How many s, p, d, f and g electrons does Tl²⁹⁺ have?

Tl²⁹⁺ (tellurium-like thallium) has 52 electrons and a fixed nucleus, with H = Σᵢ(−½∇ᵢ² − 81/rᵢ) + W (continuum, nonrelativistic, atomic units), where W sums 1/rᵢⱼ over 1326 pairs. Let n count the electrons with orbital angular momentum l. Bound ⟨n⟩ in an exact ground state, of energy E.

Bounds are rounded outwards (lower ones down, upper ones up). The gap and percentages come from the printed numbers.

The Hartree–Fock determinant [Kr] 4d¹⁰ 4f⁶ ⁷F gives E ≤ −18558. So for any number t, a lower bound L on H + tn gives, in the ground state, t⟨n⟩ ≥ L − E ≥ L + 18558. Smearing the 52 electrons to Gaussians of width s lowers their repulsion, and their difference from a screening charge (charges q shaped like exp(−r²/a²)) has a positive Coulomb energy. Dropping that square gives Onsager's inequality W ≥ Σᵢu(rᵢ) − D, with u(r) = maxₛ[Σq erf(r/√(a² + s²))/r − 1/(√(2π)s)] and D = ΣΣqq′/√(π(a² + a′²)). That leaves independent electrons, whose lowest levels we add up. At t = 0, (q, a) = (1.7, 0.018), (5.9, 0.051), (15.8, 0.13), (28.5, 0.34) gives D ≤ 5357.28 (the unrounded sum of self-energies near 64.1, 272, 766, 953 and cross terms near 209, 231, 161, 753, 552, 1396). At a few radii, with one term for each Gaussian and the smeared electron's self-energy last, adding the terms as rounded:

r | best s | u(r) | screened charge 81 − ru
0.01 | 0.013 | 81 + 125 + 136 + 94 − 31 = 405 | 77.0
0.02 | 0.015 | 66 + 120 + 135 + 94 − 27 = 388 | 73.2
0.05 | 0.024 | 33.4 + 93.3 + 128.7 + 93.7 − 16.6 = 332.5 | 64.4
0.1 | 0.038 | 17.0 + 57.5 + 111.2 + 91.4 − 10.5 = 266.6 | 54.3
0.2 | 0.065 | 8.5 + 29.5 + 74.9 + 83.5 − 6.1 = 190.3 | 42.9
0.5 | 0.15 | 3.40 + 11.80 + 31.59 + 53.75 − 2.66 = 97.88 | 32.1
1 | 0.39 | 1.70 + 5.90 + 15.79 + 28.32 − 1.02 = 50.69 | 30.3

Lower bounds on the filled levels of −½∇² − 81/r + u are 1s² −2890.63, 2s² −520.61, 2p⁶ −503.90, 3s² −152.78, 3p⁶ −144.67, 3d¹⁰ −129.21, 4s² −59.65, 4p⁶ −55.99, 4d¹⁰ −49.17, 4f⁶ −40.10, so E ≥ −13499.10 − 5357.28 ≥ −18857. That gap, 299 or 1.6% of the upper bound's size, gets divided by t, so t can't be small, while a large t distorts the atom.

The term tn shifts every level of one l by t, so t > 0 bounds the count from below and t < 0 from above. Each time the screening is refitted and the levels are refilled. An l that the determinant leaves empty is only lowered. The table has the best t tried from a round series, and, if that gives information, a smaller and a larger one.

l | t | L | count
s | 200 | −17790 | ≥ 3.8
s | 500 | −16610 | ≥ 3.8
s | 1000 | −15610 | ≥ 2.9
s | −20 | −19038 | ≤ 24.0
s | −50 | −19435 | ≤ 17.6
s | −100 | −20668 | ≤ 21.1
p | 50 | −18161 | ≥ 7.9
p | 100 | −17561 | ≥ 9.9
p | 200 | −16864 | ≥ 8.4
p | −20 | −19263 | ≤ 35.3
p | −50 | −20069 | ≤ 30.3
p | −100 | −21845 | ≤ 32.9
d | 50 | −18247 | ≥ 6.2
d | 100 | −17747 | ≥ 8.1
d | 200 | −17588 | ≥ 4.8
d | −20 | −19285 | ≤ 36.4
d | −50 | −20142 | ≤ 31.7
d | −100 | −21841 | ≤ 32.9
f | 7000 | −18787 | ≥ −0.1 (no information)
f | −20 | −19063 | ≤ 25.3
f | −50 | −19639 | ≤ 21.7
f | −100 | −20839 | ≤ 22.9
g | −15 | −18857 | ≤ 20.0
g | −30 | −18902 | ≤ 11.5
g | −70 | −19640 | ≤ 15.5

With the p levels raised by 100, (q, a) = (1.6, 0.018), (6.3, 0.052), (16.7, 0.14), (27.2, 0.34) gives D ≤ 5339.64 and, per electron, the lower bounds 1s² −2895.17, 2s² −522.01, 2p⁶ −405.70, 3s² −152.54, 3d¹⁰ −129.15, 4s² −59.61, 4d¹⁰ −49.11, 3p⁶ −44.50, 4f¹² −39.86, so H + tn ≥ −12220.78 − 5339.64 ≥ −17561. Compared with t = 0, the filling has 6 more in 4f, with 6 fewer in 4p. Hence the p count is ≥ (−17561 + 18558)/100 ≥ 9.9.

With the d levels lowered by 50, (q, a) = (2.6, 0.022), (10.4, 0.073), (20.1, 0.19), (18.5, 0.59) gives D ≤ 4794.79 and, per electron, the lower bounds 1s² −2905.65, 2s² −534.31, 2p⁶ −517.66, 3d¹⁰ −192.52, 3s² −165.78, 3p⁶ −157.79, 4d¹⁰ −108.22, 5d¹⁰ −80.11, 6d⁴ −68.60, so H + tn ≥ −15347.08 − 4794.79 ≥ −20142. Compared with t = 0, the filling has 10 more in 5d and 4 more in 6d, with 2 fewer in 4s, 6 fewer in 4p and 6 fewer in 4f. Hence the d count is ≤ (−20142 + 18558)/(−50) ≤ 31.7.

With the g levels lowered by 30, (q, a) = (1.9, 0.019), (6.7, 0.057), (17, 0.14), (25.6, 0.4) gives D ≤ 4989.25 and, per electron, the lower bounds 1s² −2902.66, 2s² −530.36, 2p⁶ −513.95, 3s² −161.01, 3p⁶ −153.05, 3d¹⁰ −137.82, 4s² −64.51, 4p⁶ −60.89, 4d¹⁰ −54.20, 5g⁶ −51.23, so H + tn ≥ −13912.00 − 4989.25 ≥ −18902. Compared with t = 0, the filling has 6 more in 5g, with 6 fewer in 4f. Hence the g count is ≤ (−18902 + 18558)/(−30) ≤ 11.5.

Taking the best rows, and that each count lies between 0 and 52:

l | determinant | certified
s | 2 + 2 + 2 + 2 | 3.8 to 17.6
p | 6 + 6 + 6 | 9.9 to 30.3
d | 10 + 10 | 8.1 to 31.7
f | 6 | 0.0 to 21.7
g | 0 | 0.0 to 11.5

The lower bounds account for 21.8 of the 52 electrons, or 42%. The table shows a positive mean count for s, p and d, and leaves that open for f and g.